What the relaxed density matrices get wrong

Example 1: ethenethiol with its C2–S–H7 angle at 95°, in the valence orbitals of 6-31G

Ethenethiol (C₂H₄S, SMILES C=CS, with its heavy atoms numbered from the left), with its C2–S–H7 angle set to 95°. Its nuclei are fixed at these points, in Å:
C1 −0.047 −1.666 0
C2 −0.611 −0.472 0
S 0.237 1.062 0
H4 1.023 −1.797 0
H5 −0.645 −2.56 0
H6 −1.68 −0.327 0
H7 1.455 0.521 0
We keep 18 electrons in 16 localized RHF/6-31G valence orbitals, freeze 14 core electrons and leave out everything beyond the span of the intrinsic atomic orbitals (built on a minimal ANO-RCC basis). Filled in Hartree–Fock: 1 = σ(C1–C2), 2 = π(C1–C2), 3 = σ(C1–H4), 4 = σ(C1–H5), 5 = σ(C2–S), 6 = σ(C2–H6), 7 = sp(S), 8 = p(S), 9 = σ(S–H7). Empty: 10 = σ*(C1–C2), 11 = π*(C1–C2), 12 = σ*(C1–H4), 13 = σ*(C1–H5), 14 = σ*(C2–S), 15 = σ*(C2–H6), 16 = σ*(S–H7).

H is the Hamiltonian in these orbitals, defined by its integrals rounded to doubles, and E₀ is its lowest singlet energy, in this finite basis and not the continuum. Energies are in millihartree, measured from the Hartree–Fock energy, rounded to −475.47145 hartree. Hartree–Fock means the solution that our iterations reach, which need not be the lowest. Bounds are proved, rounding errors included, and other numbers are only computed. The bounds are rounded outwards, and the windows between them come from the printed numbers. A solve can stop short of its optimum, usually by under 0.1 millihartree, so two solves of the same program can differ slightly.

A lower bound L comes from a semidefinite program that writes H − L as a sum of squares, plus terms that vanish at this electron number and spin. The P, Q and G conditions supply the squares O†O in which O is a sum of terms a_p a_q (P), of terms a†_p a†_q (Q), or of terms a†_p a_q and a constant (G). The T2′ condition supplies (C + u)†(C + u) + (C + v)(C + v)†, whose three-body parts cancel. Here C is a sum of cubic terms a†_p a_q a_r, and u and v are sums of single annihilators. The T1 condition supplies C†C + CC† with C a sum of terms a_p a_q a_r. For a singlet, T1 and T2′ each split by the spin of C, into a doublet and a quartet part. The quartet part of T2′ has no u or v, so it is plain T2. The dual program minimizes the energy over one- and two-electron density matrices that give the vanishing terms a zero mean and no allowed square a negative one. No real state need have these relaxed density matrices. A square's mean is a quadratic form in its coefficients, so each condition says that this form's matrix has no negative eigenvalue. To write it, we normal-order the terms with respect to Hartree–Fock, and count distinct products of spin-orbital operators as orthonormal.

An upper bound comes from a trial state, for which we try two or more choices of orbitals and starting point, suggested by a rough solve with the whole T2′ doublet, and keep the most promising. Apart from the bound, we compute the state's second-order perturbation correction, from a random sample of its terms if there are too many to sum. After the rough solve, each solve starts near the trial state's density matrices or from an earlier solution, so a relaxed value that hardly affects the lower bound can stay too close to the trial state's.

A selected-CI trial state of about 1.9 million determinants in localized orbitals gives E₀ ≤ −170.9, and second-order perturbation theory would lower its energy by less than 0.01. In the tables of lower bounds, each row adds its own conditions to P, Q and G. T2′ there means its doublet part. Some rows restrict the index triples pqr of C, but not u and v. Occupied means filled in Hartree–Fock. Before the bound comes the lowest eigenvalue of the added matrix at the relaxed density matrices of P, Q and G, in thousandths. A negative eigenvalue is a violation, and any above −0.05 is shown as 0.
conditions | T2′ triples | lowest eigenvalue | E₀ ≥ | window
(a) P, Q and G alone | 0 | – | −220.4 | 49.5
(b) T2 quartet | – | −10.6 | −195.1 | 24.2
(c) T2′ with p occupied | 2304 | −23.3 | −184.8 | 13.9
(d) T2′ in full | 4096 | −27.9 | −172.2 | 1.3

To see how each relaxation gets below the truth, we compare its density matrices with the trial state's, which are themselves only approximate. Write H as its Hartree–Fock energy plus the Fock operator and the repulsion, both normal-ordered with respect to Hartree–Fock. The class (pq|rs) holds the repulsion's terms that move one electron from q to p and another from s to r, and their adjoints, where f is a filled spin orbital and e an empty one. These are their means.
part of H | trial state | (a) | (b) | (c) | (d)
Fock operator | 232.9 | 307.5 | 284.2 | 268.6 | 237.7
(fe|fe), double excitations | −334.9 | −435.6 | −384.2 | −362.3 | −337.6
(fe|ef), exchange between a hole and a particle | 59.4 | 88.2 | 72.9 | 69.2 | 59.9
(ff|ee), attraction between a hole and a particle | −261.4 | −622.1 | −466.8 | −352.9 | −265.6
(ff|ff), scattering of two holes | 68.8 | 225.0 | 152.8 | 102.4 | 69.3
(ee|ee), scattering of two particles | 68.3 | 225.6 | 153.9 | 104.1 | 68.7
(ff|fe), a hole making a particle–hole pair | −0.9 | −1.9 | −1.7 | −0.2 | −1.0
(ee|fe), a particle making a particle–hole pair | −3.1 | −7.1 | −6.0 | −13.7 | −3.6
total, before rounding | −170.9 | −220.4 | −195.0 | −184.7 | −172.2

The Fock operator charges for moving electrons. These are the changes in occupation from Hartree–Fock, in thousandths, for some of the orbitals.
orbital | trial state | (a) | (b) | (c) | (d)
1 σ(C1–C2) | −19 | −27 | −24 | −24 | −20
2 π(C1–C2) | −78 | −93 | −90 | −86 | −78
3 σ(C1–H4) | −22 | −29 | −28 | −27 | −23
5 σ(C2–S) | −27 | −35 | −32 | −32 | −28
7 sp(S) | −8 | −12 | −12 | −10 | −9
8 p(S) | −6 | −15 | −13 | −10 | −7
9 σ(S–H7) | −26 | −29 | −28 | −28 | −26
10 σ*(C1–C2) | 20 | 28 | 24 | 21 | 21
11 π*(C1–C2) | 84 | 103 | 101 | 107 | 85
12 σ*(C1–H4) | 22 | 29 | 27 | 23 | 22
14 σ*(C2–S) | 32 | 44 | 43 | 41 | 33
16 σ*(S–H7) | 31 | 37 | 38 | 35 | 31

Next we sort the amplitudes ⟨a†_a↑ a†_b↓ a_j↓ a_i↑⟩ of the double excitations by their size in the trial state. The entries are the sums of their squares, in thousandths.
size (leaving out those under 0.0003) | number | trial state | (a) | (b) | (c) | (d)
over 0.03 | 9 | 76.0 | 92.4 | 82.5 | 80.4 | 76.3
0.01 to 0.03 | 61 | 20.0 | 36.3 | 31.3 | 23.7 | 20.4
0.003 to 0.01 | 286 | 7.20 | 45.0 | 17.4 | 12.5 | 7.57
0.001 to 0.003 | 502 | 1.66 | 17.3 | 6.11 | 2.93 | 1.79
0.0003 to 0.001 | 685 | 0.25 | 6.9 | 2.4 | 0.58 | 0.28

Last, in each class, some of the single means that P, Q and G get most wrong. Each is of a†_p↑ a†_r↓ a_s↓ a_q↑, normal-ordered and in thousandths, and comes after its coefficient (pq|rs) in H.

Double excitations:
p,q,r,s | (pq|rs) | trial state | (a) | (b) | (c) | (d)
1,14,1,15: σ(C1–C2), σ*(C2–S), σ(C1–C2), σ*(C2–H6) | −15 | 6.2 | 28.1 | 13.4 | 9.9 | 6.7
3,10,3,13: σ(C1–H4), σ*(C1–C2), σ(C1–H4), σ*(C1–H5) | −16 | 5.2 | 28.0 | 11.4 | 11.9 | 5.4
3,11,4,11: σ(C1–H4), π*(C1–C2), σ(C1–H5), π*(C1–C2) | 13 | −6.8 | −31.5 | −15.5 | −8.3 | −7.1
4,10,4,12: σ(C1–H5), σ*(C1–C2), σ(C1–H5), σ*(C1–H4) | −16 | 5.3 | 27.9 | 11.2 | 11.9 | 5.5
5,10,5,15: σ(C2–S), σ*(C1–C2), σ(C2–S), σ*(C2–H6) | 12 | −3.8 | −25.2 | −9.2 | −7.8 | −4.0
5,11,6,11: σ(C2–S), π*(C1–C2), σ(C2–H6), π*(C1–C2) | 12 | −6.1 | −27.1 | −13.5 | −7.6 | −6.3
6,10,6,14: σ(C2–H6), σ*(C1–C2), σ(C2–H6), σ*(C2–S) | 15 | −5.2 | −24.5 | −10.5 | −10.8 | −5.4
8,16,8,16: p(S), σ*(S–H7), p(S), σ*(S–H7) | 19 | −13.4 | −36.3 | −25.4 | −21.8 | −14.1

Exchange between a hole and a particle:
p,q,r,s | (pq|rs) | trial state | (a) | (b) | (c) | (d)
2,11,10,3: π(C1–C2), π*(C1–C2), σ*(C1–C2), σ(C1–H4) | −12 | −1.9 | −4.3 | −2.8 | −2.3 | −1.9
2,11,12,6: π(C1–C2), π*(C1–C2), σ*(C1–H4), σ(C2–H6) | −13 | −1.4 | −3.9 | −2.3 | −1.9 | −1.4
2,11,14,4: π(C1–C2), π*(C1–C2), σ*(C2–S), σ(C1–H5) | 16 | 2.1 | 4.7 | 3.2 | 3.4 | 2.1

Attraction between a hole and a particle:
p,q,r,s | (pq|rs) | trial state | (a) | (b) | (c) | (d)
3,3,11,11: σ(C1–H4), σ(C1–H4), π*(C1–C2), π*(C1–C2) | 388 | −1.3 | −7.9 | −4.5 | −3.0 | −1.2
4,4,11,11: σ(C1–H5), σ(C1–H5), π*(C1–C2), π*(C1–C2) | 389 | −1.3 | −7.8 | −4.7 | −3.0 | −1.2
6,6,11,11: σ(C2–H6), σ(C2–H6), π*(C1–C2), π*(C1–C2) | 401 | −1.3 | −8.2 | −4.8 | −3.1 | −1.2

Scattering of two holes:
p,q,r,s | (pq|rs) | trial state | (a) | (b) | (c) | (d)
1,1,1,1: σ(C1–C2), σ(C1–C2), σ(C1–C2), σ(C1–C2) | 757 | 3.4 | 9.5 | 5.2 | 4.8 | 3.5
4,4,4,4: σ(C1–H5), σ(C1–H5), σ(C1–H5), σ(C1–H5) | 689 | 8.2 | 13.9 | 9.7 | 9.9 | 8.3
6,6,6,6: σ(C2–H6), σ(C2–H6), σ(C2–H6), σ(C2–H6) | 695 | 8.2 | 14.1 | 9.9 | 10.0 | 8.3

Scattering of two particles:
p,q,r,s | (pq|rs) | trial state | (a) | (b) | (c) | (d)
11,11,11,11: π*(C1–C2), π*(C1–C2), π*(C1–C2), π*(C1–C2) | 490 | 31.3 | 38.1 | 36.1 | 36.7 | 31.6
11,11,13,13: π*(C1–C2), π*(C1–C2), σ*(C1–H5), σ*(C1–H5) | 386 | 1.4 | 7.7 | 4.7 | 2.9 | 1.4
11,11,16,16: π*(C1–C2), π*(C1–C2), σ*(S–H7), σ*(S–H7) | 221 | 0.9 | 8.7 | 7.5 | 2.7 | 1.0

A hole making a particle–hole pair:
p,q,r,s | (pq|rs) | trial state | (a) | (b) | (c) | (d)
2,2,3,15: π(C1–C2), π(C1–C2), σ(C1–H4), σ*(C2–H6) | 0 | −0.1 | 1.3 | −0.1 | 0.1 | −0.1
2,2,6,12: π(C1–C2), π(C1–C2), σ(C2–H6), σ*(C1–H4) | 0 | 0.0 | 2.1 | 0.2 | 0.2 | 0.0
2,2,7,13: π(C1–C2), π(C1–C2), sp(S), σ*(C1–H5) | 5 | 0.0 | −1.5 | −0.3 | −0.1 | −0.1
2,8,14,4: π(C1–C2), p(S), σ*(C2–S), σ(C1–H5) | −3 | 0.2 | −1.3 | 0.1 | 0.0 | 0.1

A particle making a particle–hole pair:
p,q,r,s | (pq|rs) | trial state | (a) | (b) | (c) | (d)
2,16,11,12: π(C1–C2), σ*(S–H7), π*(C1–C2), σ*(C1–H4) | 0 | 0.0 | −1.5 | −0.2 | 0.1 | 0.0
3,16,11,11: σ(C1–H4), σ*(S–H7), π*(C1–C2), π*(C1–C2) | 5 | 0.1 | −1.7 | −0.1 | −0.2 | 0.1
6,12,11,11: σ(C2–H6), σ*(C1–H4), π*(C1–C2), π*(C1–C2) | 3 | 0.0 | −1.7 | −0.2 | 0.2 | 0.0

With P, Q and G alone, 14 of the 24 errors here that have a nonzero coefficient lower the energy. Over whole classes, that relaxation's errors are 74.6 in the Fock operator, −100.7 in the double excitations, 28.8 in the exchange, −360.7 + 156.2 + 157.3 = −47.2 in the attraction and scattering together, and −1.0 − 4.0 = −5.0 in the last two classes.

Example 2: ethenethiol with its C2–S bond stretched to 3.05 Å, in STO-3G

The definitions and methods carry over from above, with every symbol now referring to this example.

Ethenethiol (C₂H₄S, SMILES C=CS, with its heavy atoms numbered from the left), with its C2–S bond stretched from 1.75 to 3.05 Å. Its nuclei are fixed at these points, in Å:
C1 0.059 −2.301 0
C2 −0.723 −1.236 0
S 0.217 1.665 0
H4 1.134 −2.226 0
H5 −0.358 −3.293 0
H6 −1.799 −1.298 0
H7 1.523 1.399 0
We keep 18 electrons in 16 localized RHF/STO-3G orbitals, and freeze 14 core electrons. Filled in Hartree–Fock: 1 = σ(C1–C2), 2 = π(C1–C2), 3 = σ(C1–H4), 4 = σ(C1–H5), 5 = σ(C2–S), 6 = σ(C2–H6), 7 = s(S), 8 = p(S), 9 = σ(S–H7). Empty: 10 = σ*(C1–C2), 11 = π*(C1–C2), 12 = σ*(C1–H4), 13 = σ*(C1–H5), 14 = σ*(C2–S), 15 = σ*(C2–H6), 16 = σ*(S–H7).

Energies are in millihartree, measured from the Hartree–Fock energy, rounded to −469.99233 hartree.

We use the doublet part of T2′, in which C has spin ½ and is a sum of terms E_pq a_r, where E_pq = a†_p↑ a_q↑ + a†_p↓ a_q↓.

A selected-CI trial state of about 2 million determinants in localized orbitals gives E₀ ≤ −310.1, and second-order perturbation theory would lower its energy by less than 0.01.
conditions | T2′ triples | lowest eigenvalue | E₀ ≥ | window
(a) P, Q and G alone | 0 | – | −366.8 | 56.7
(b) T2′ with a repeated index | 736 | −13.8 | −352.3 | 42.2
(c) T2′ in full | 4096 | −47.3 | −312.4 | 2.3

part of H | trial state | (a) | (b) | (c)
Fock operator | 422.9 | 494.6 | 478.6 | 429.3
(fe|fe), double excitations | −503.0 | −609.2 | −582.3 | −505.7
(fe|ef), exchange between a hole and a particle | 192.1 | 229.2 | 223.4 | 191.7
(ff|ee), attraction between a hole and a particle | −887.0 | −1211.9 | −1119.6 | −887.6
(ff|ff), scattering of two holes | 240.0 | 379.5 | 335.5 | 238.7
(ee|ee), scattering of two particles | 241.6 | 383.4 | 341.6 | 240.3
(ff|fe), a hole making a particle–hole pair | −11.3 | −14.5 | −12.8 | −12.1
(ee|fe), a particle making a particle–hole pair | −5.6 | −18.0 | −16.7 | −6.8
total, before rounding | −310.2 | −366.8 | −352.2 | −312.2

These are the changes in occupation from Hartree–Fock, in thousandths, for some of the orbitals.
orbital | trial state | (a) | (b) | (c)
1 σ(C1–C2) | −22 | −32 | −29 | −23
2 π(C1–C2) | −128 | −154 | −150 | −131
3 σ(C1–H4) | −24 | −34 | −33 | −25
4 σ(C1–H5) | −30 | −41 | −39 | −31
5 σ(C2–S) | −613 | −578 | −586 | −607
7 s(S) | −12 | −13 | −12 | −12
8 p(S) | −1 | −19 | −19 | −4
9 σ(S–H7) | −28 | −31 | −29 | −28
10 σ*(C1–C2) | 21 | 30 | 28 | 22
11 π*(C1–C2) | 129 | 147 | 144 | 132
12 σ*(C1–H4) | 24 | 33 | 32 | 25
13 σ*(C1–H5) | 27 | 37 | 35 | 27
14 σ*(C2–S) | 624 | 619 | 625 | 621
15 σ*(C2–H6) | 25 | 34 | 33 | 25
16 σ*(S–H7) | 33 | 36 | 35 | 34

Next we sort the amplitudes ⟨a†_a↑ a†_b↓ a_j↓ a_i↑⟩ of the double excitations by their size in the trial state.
size (leaving out those under 0.0003) | number | trial state | (a) | (b) | (c)
over 0.03 | 22 | 291 | 309 | 303 | 288
0.01 to 0.03 | 54 | 19.7 | 35.9 | 32.8 | 20.1
0.003 to 0.01 | 245 | 5.94 | 41.5 | 23.7 | 6.38
0.001 to 0.003 | 303 | 1.09 | 11.1 | 6.58 | 1.18
0.0003 to 0.001 | 333 | 0.12 | 3.8 | 2.3 | 0.14

Last, in each class, some of the single means that P, Q and G get most wrong.

Double excitations:
p,q,r,s | (pq|rs) | trial state | (a) | (b) | (c)
1,12,1,13: σ(C1–C2), σ*(C1–H4), σ(C1–C2), σ*(C1–H5) | −15 | 5.5 | 30.2 | 17.1 | 5.9
3,10,3,13: σ(C1–H4), σ*(C1–C2), σ(C1–H4), σ*(C1–H5) | −15 | 4.8 | 29.6 | 15.9 | 5.0
3,11,4,11: σ(C1–H4), π*(C1–C2), σ(C1–H5), π*(C1–C2) | 13 | −6.0 | −26.4 | −13.3 | −6.4
4,10,4,12: σ(C1–H5), σ*(C1–C2), σ(C1–H5), σ*(C1–H4) | −15 | 4.8 | 30.2 | 15.2 | 5.1
5,11,6,11: σ(C2–S), π*(C1–C2), σ(C2–H6), π*(C1–C2) | 14 | −6.6 | −28.3 | −13.8 | −7.3
8,16,8,16: p(S), σ*(S–H7), p(S), σ*(S–H7) | 26 | −19.8 | −41.7 | −25.2 | −20.6

Exchange between a hole and a particle:
p,q,r,s | (pq|rs) | trial state | (a) | (b) | (c)
4,12,14,5: σ(C1–H5), σ*(C1–H4), σ*(C2–S), σ(C2–S) | −4 | −1.2 | −5.0 | −0.9 | −1.3
5,11,11,5: σ(C2–S), π*(C1–C2), π*(C1–C2), σ(C2–S) | 19 | 4.4 | −0.8 | 0.1 | 5.2
5,14,11,8: σ(C2–S), σ*(C2–S), π*(C1–C2), p(S) | −3 | −1.2 | −11.1 | −13.7 | −1.6

Attraction between a hole and a particle:
p,q,r,s | (pq|rs) | trial state | (a) | (b) | (c)
2,5,14,11: π(C1–C2), σ(C2–S), σ*(C2–S), π*(C1–C2) | −13 | 54.5 | 63.4 | 60.5 | 55.9
5,5,11,11: σ(C2–S), σ(C2–S), π*(C1–C2), π*(C1–C2) | 324 | −20.0 | −30.7 | −27.4 | −19.6
5,5,14,14: σ(C2–S), σ(C2–S), σ*(C2–S), σ*(C2–S) | 421 | −295.5 | −282.2 | −286.0 | −292.1
5,9,16,14: σ(C2–S), σ(S–H7), σ*(S–H7), σ*(C2–S) | −12 | 14.2 | 26.9 | 22.7 | 14.1

Scattering of two holes:
p,q,r,s | (pq|rs) | trial state | (a) | (b) | (c)
1,1,1,1: σ(C1–C2), σ(C1–C2), σ(C1–C2), σ(C1–C2) | 723 | 3.1 | 10.9 | 7.5 | 3.1
5,5,5,5: σ(C2–S), σ(C2–S), σ(C2–S), σ(C2–S) | 428 | 284.5 | 270.4 | 274.3 | 278.9

Scattering of two particles:
p,q,r,s | (pq|rs) | trial state | (a) | (b) | (c)
11,11,11,11: π*(C1–C2), π*(C1–C2), π*(C1–C2), π*(C1–C2) | 526 | 45.4 | 56.9 | 57.5 | 45.5
11,11,14,14: π*(C1–C2), π*(C1–C2), σ*(C2–S), σ*(C2–S) | 322 | 26.5 | 37.0 | 33.5 | 27.1
14,14,14,14: σ*(C2–S), σ*(C2–S), σ*(C2–S), σ*(C2–S) | 419 | 291.9 | 281.3 | 288.3 | 287.4

A hole making a particle–hole pair:
p,q,r,s | (pq|rs) | trial state | (a) | (b) | (c)
1,5,1,15: σ(C1–C2), σ(C2–S), σ(C1–C2), σ*(C2–H6) | −15 | 1.9 | 9.5 | 5.8 | 2.1
2,14,5,2: π(C1–C2), σ*(C2–S), σ(C2–S), π(C1–C2) | 11 | 1.6 | −5.3 | −2.1 | 1.9
5,5,8,11: σ(C2–S), σ(C2–S), p(S), π*(C1–C2) | 0 | −1.1 | −9.3 | −9.6 | −1.4
5,6,10,6: σ(C2–S), σ(C2–H6), σ*(C1–C2), σ(C2–H6) | 14 | −1.6 | −9.0 | −6.0 | −1.7

A particle making a particle–hole pair:
p,q,r,s | (pq|rs) | trial state | (a) | (b) | (c)
1,15,14,10: σ(C1–C2), σ*(C2–H6), σ*(C2–S), σ*(C1–C2) | 15 | −2.5 | −9.7 | −7.2 | −2.6
6,11,14,11: σ(C2–H6), π*(C1–C2), σ*(C2–S), π*(C1–C2) | 9 | −2.2 | −11.9 | −5.3 | −2.7
8,11,14,14: p(S), π*(C1–C2), σ*(C2–S), σ*(C2–S) | 0 | 1.1 | 9.2 | 9.1 | 1.4

With P, Q and G alone, 17 of the 23 errors here that have a nonzero coefficient lower the energy. Over whole classes, that relaxation's errors are 71.7 in the Fock operator, −106.2 in the double excitations, 37.1 in the exchange, −324.9 + 139.5 + 141.8 = −43.6 in the attraction and scattering together, and −3.2 − 12.4 = −15.6 in the last two classes.

Example 3: the molecule CH₄OS (SMILES COS), in the valence orbitals of 6-31G

The definitions and methods carry over from above, with every symbol now referring to this example.

The molecule CH₄OS (SMILES COS). Its nuclei are fixed at these points, in Å:
C −0.018 0.257 −1.544
O 0.066 −0.605 −0.431
S −0.094 0.094 1.061
H4 0.805 0.978 −1.552
H5 0.053 −0.388 −2.419
H6 −0.969 0.796 −1.564
H7 1.203 0.41 1.264
We keep 20 electrons in 16 localized RHF/6-31G valence orbitals, freeze 14 core electrons and leave out everything beyond the span of the intrinsic atomic orbitals (built on a minimal ANO-RCC basis). Filled in Hartree–Fock: 1 = σ(C–O), 2 = σ(C–H4), 3 = σ(C–H5), 4 = σ(C–H6), 5 = sp(O), 6 = p(O), 7 = σ(O–S), 8 = sp(S), 9 = p(S), 10 = σ(S–H7). Empty: 11 = σ*(C–O), 12 = σ*(C–H4), 13 = σ*(C–H5), 14 = σ*(C–H6), 15 = σ*(O–S), 16 = σ*(S–H7).

Energies are in millihartree, measured from the Hartree–Fock energy, rounded to −512.41751 hartree.

The T1 condition supplies C†C + CC† with C a sum of terms a_p a_q a_r. For a singlet, T1 and T2′ each split by the spin of C, into a doublet and a quartet part. The quartet part of T2′ has no u or v, so it is plain T2.

A selected-CI trial state of about 1.5 million determinants in localized orbitals gives E₀ ≤ −142.7, and second-order perturbation theory would lower its energy by less than 0.01. In the tables of lower bounds, each row adds its own conditions to P, Q and G. T2′ there means its doublet part.
conditions | T2′ triples | lowest eigenvalue | E₀ ≥ | window
(a) P, Q and G alone | 0 | – | −178.6 | 35.9
(b) T2 quartet | – | −10.3 | −159.3 | 16.6
(c) T2′ with p empty and q and r occupied, or the reverse | 960 | −15.1 | −158.6 | 15.9
(d) T2′ in full | 4096 | −26.9 | −143.6 | 0.9

part of H | trial state | (a) | (b) | (c) | (d)
Fock operator | 198.5 | 258.3 | 235.9 | 242.8 | 202.1
(fe|fe), double excitations | −279.9 | −351.9 | −313.6 | −309.3 | −281.8
(fe|ef), exchange between a hole and a particle | 41.1 | 59.5 | 49.7 | 55.4 | 41.4
(ff|ee), attraction between a hole and a particle | −207.0 | −505.0 | −368.6 | −435.4 | −210.4
(ff|ff), scattering of two holes | 58.1 | 189.6 | 126.5 | 160.2 | 58.7
(ee|ee), scattering of two particles | 52.5 | 181.7 | 120.1 | 153.9 | 53.0
(ff|fe), a hole making a particle–hole pair | −4.9 | −8.0 | −7.0 | −15.6 | −5.2
(ee|fe), a particle making a particle–hole pair | −1.1 | −2.8 | −2.3 | −10.6 | −1.3
total, before rounding | −142.7 | −178.6 | −159.2 | −158.5 | −143.6

These are the changes in occupation from Hartree–Fock, in thousandths, for some of the orbitals.
orbital | trial state | (a) | (b) | (c) | (d)
1 σ(C–O) | −25 | −31 | −29 | −31 | −26
2 σ(C–H4) | −23 | −30 | −27 | −27 | −23
5 sp(O) | −6 | −11 | −10 | −10 | −7
6 p(O) | −7 | −15 | −12 | −13 | −7
7 σ(O–S) | −33 | −38 | −36 | −38 | −33
8 sp(S) | −10 | −13 | −13 | −13 | −10
9 p(S) | −2.2 | −5.5 | −5.2 | −5.0 | −2.4
10 σ(S–H7) | −26 | −29 | −28 | −29 | −27
11 σ*(C–O) | 30 | 40 | 38 | 40 | 31
12 σ*(C–H4) | 24 | 31 | 28 | 29 | 24
13 σ*(C–H5) | 23 | 30 | 27 | 27 | 23
15 σ*(O–S) | 44 | 62 | 56 | 57 | 45
16 σ*(S–H7) | 35 | 39 | 39 | 40 | 35

Next we sort the amplitudes ⟨a†_a↑ a†_b↓ a_j↓ a_i↑⟩ of the double excitations by their size in the trial state.
size (leaving out those under 0.0003) | number | trial state | (a) | (b) | (c) | (d)
over 0.03 | 9 | 56.7 | 72.4 | 61.2 | 63.0 | 57.0
0.01 to 0.03 | 58 | 15.6 | 23.4 | 21.9 | 21.2 | 15.9
0.003 to 0.01 | 231 | 7.07 | 35.6 | 13.8 | 11.9 | 7.36
0.001 to 0.003 | 495 | 1.52 | 12.3 | 4.95 | 2.91 | 1.62
0.0003 to 0.001 | 942 | 0.34 | 6.0 | 2.1 | 0.88 | 0.38

Last, in each class, some of the single means that P, Q and G get most wrong.

Double excitations:
p,q,r,s | (pq|rs) | trial state | (a) | (b) | (c) | (d)
1,14,2,13: σ(C–O), σ*(C–H6), σ(C–H4), σ*(C–H5) | −8 | 3.6 | 27.0 | 9.7 | 5.0 | 3.7
1,12,3,14: σ(C–O), σ*(C–H4), σ(C–H5), σ*(C–H6) | −8 | 3.6 | 25.9 | 9.3 | 5.0 | 3.8
1,12,4,13: σ(C–O), σ*(C–H4), σ(C–H6), σ*(C–H5) | −8 | 3.6 | 26.8 | 9.7 | 5.0 | 3.8
2,11,3,14: σ(C–H4), σ*(C–O), σ(C–H5), σ*(C–H6) | −11 | 5.9 | 30.6 | 13.9 | 8.2 | 6.1
2,11,4,13: σ(C–H4), σ*(C–O), σ(C–H6), σ*(C–H5) | −11 | 5.9 | 30.7 | 14.0 | 8.2 | 6.2
3,12,4,11: σ(C–H5), σ*(C–H4), σ(C–H6), σ*(C–O) | −11 | 5.9 | 30.9 | 14.1 | 8.4 | 6.2

Exchange between a hole and a particle:
p,q,r,s | (pq|rs) | trial state | (a) | (b) | (c) | (d)
1,11,12,6: σ(C–O), σ*(C–O), σ*(C–H4), p(O) | 25 | 1.5 | 3.0 | 2.2 | 2.6 | 1.6
1,15,15,1: σ(C–O), σ*(O–S), σ*(O–S), σ(C–O) | 23 | −0.3 | −1.8 | −0.2 | −1.1 | −0.3
3,15,12,10: σ(C–H5), σ*(O–S), σ*(C–H4), σ(S–H7) | 0 | 0.0 | −1.5 | −0.1 | −1.5 | 0.0
6,16,15,7: p(O), σ*(S–H7), σ*(O–S), σ(O–S) | −28 | −2.7 | −4.5 | −3.6 | −3.9 | −2.8

Attraction between a hole and a particle:
p,q,r,s | (pq|rs) | trial state | (a) | (b) | (c) | (d)
1,1,15,15: σ(C–O), σ(C–O), σ*(O–S), σ*(O–S) | 435 | −1.7 | −8.1 | −4.7 | −6.5 | −1.8
2,2,11,11: σ(C–H4), σ(C–H4), σ*(C–O), σ*(C–O) | 438 | −0.8 | −8.0 | −3.9 | −5.2 | −0.8
3,3,11,11: σ(C–H5), σ(C–H5), σ*(C–O), σ*(C–O) | 443 | −0.8 | −7.8 | −4.1 | −6.2 | −0.8
3,3,15,15: σ(C–H5), σ(C–H5), σ*(O–S), σ*(O–S) | 215 | −0.4 | −7.2 | −4.9 | −7.6 | −0.5

Scattering of two holes:
p,q,r,s | (pq|rs) | trial state | (a) | (b) | (c) | (d)
2,2,4,4: σ(C–H4), σ(C–H4), σ(C–H6), σ(C–H6) | 410 | 0.8 | 6.2 | 3.1 | 4.3 | 0.8
3,3,4,4: σ(C–H5), σ(C–H5), σ(C–H6), σ(C–H6) | 412 | 0.9 | 6.2 | 3.1 | 4.3 | 0.8

Scattering of two particles:
p,q,r,s | (pq|rs) | trial state | (a) | (b) | (c) | (d)
11,11,15,15: σ*(C–O), σ*(C–O), σ*(O–S), σ*(O–S) | 379 | 2.0 | 12.6 | 7.4 | 10.9 | 2.2
12,12,15,15: σ*(C–H4), σ*(C–H4), σ*(O–S), σ*(O–S) | 225 | 0.5 | 7.1 | 5.3 | 6.3 | 0.5
13,13,15,15: σ*(C–H5), σ*(C–H5), σ*(O–S), σ*(O–S) | 216 | 0.4 | 7.8 | 5.2 | 8.2 | 0.4

A hole making a particle–hole pair:
p,q,r,s | (pq|rs) | trial state | (a) | (b) | (c) | (d)
2,13,5,7: σ(C–H4), σ*(C–H5), sp(O), σ(O–S) | 0 | 0.0 | 0.9 | 0.2 | 0.6 | 0.0
6,10,16,10: p(O), σ(S–H7), σ*(S–H7), σ(S–H7) | 13 | 1.5 | 2.5 | 2.2 | 2.2 | 1.6

A particle making a particle–hole pair:
p,q,r,s | (pq|rs) | trial state | (a) | (b) | (c) | (d)
7,11,15,11: σ(O–S), σ*(C–O), σ*(O–S), σ*(C–O) | 15 | −0.1 | −1.1 | −0.9 | −2.5 | −0.1
7,13,15,11: σ(O–S), σ*(C–H5), σ*(O–S), σ*(C–O) | 2 | 0.0 | −1.2 | −0.2 | −1.4 | 0.0
10,15,15,16: σ(S–H7), σ*(O–S), σ*(O–S), σ*(S–H7) | 16 | −0.2 | −1.5 | −0.6 | −1.5 | −0.3

With P, Q and G alone, 14 of the 22 errors here that have a nonzero coefficient lower the energy. Over whole classes, that relaxation's errors are 59.8 in the Fock operator, −72.0 in the double excitations, 18.4 in the exchange, −298.0 + 131.5 + 129.2 = −37.3 in the attraction and scattering together, and −3.1 − 1.7 = −4.8 in the last two classes.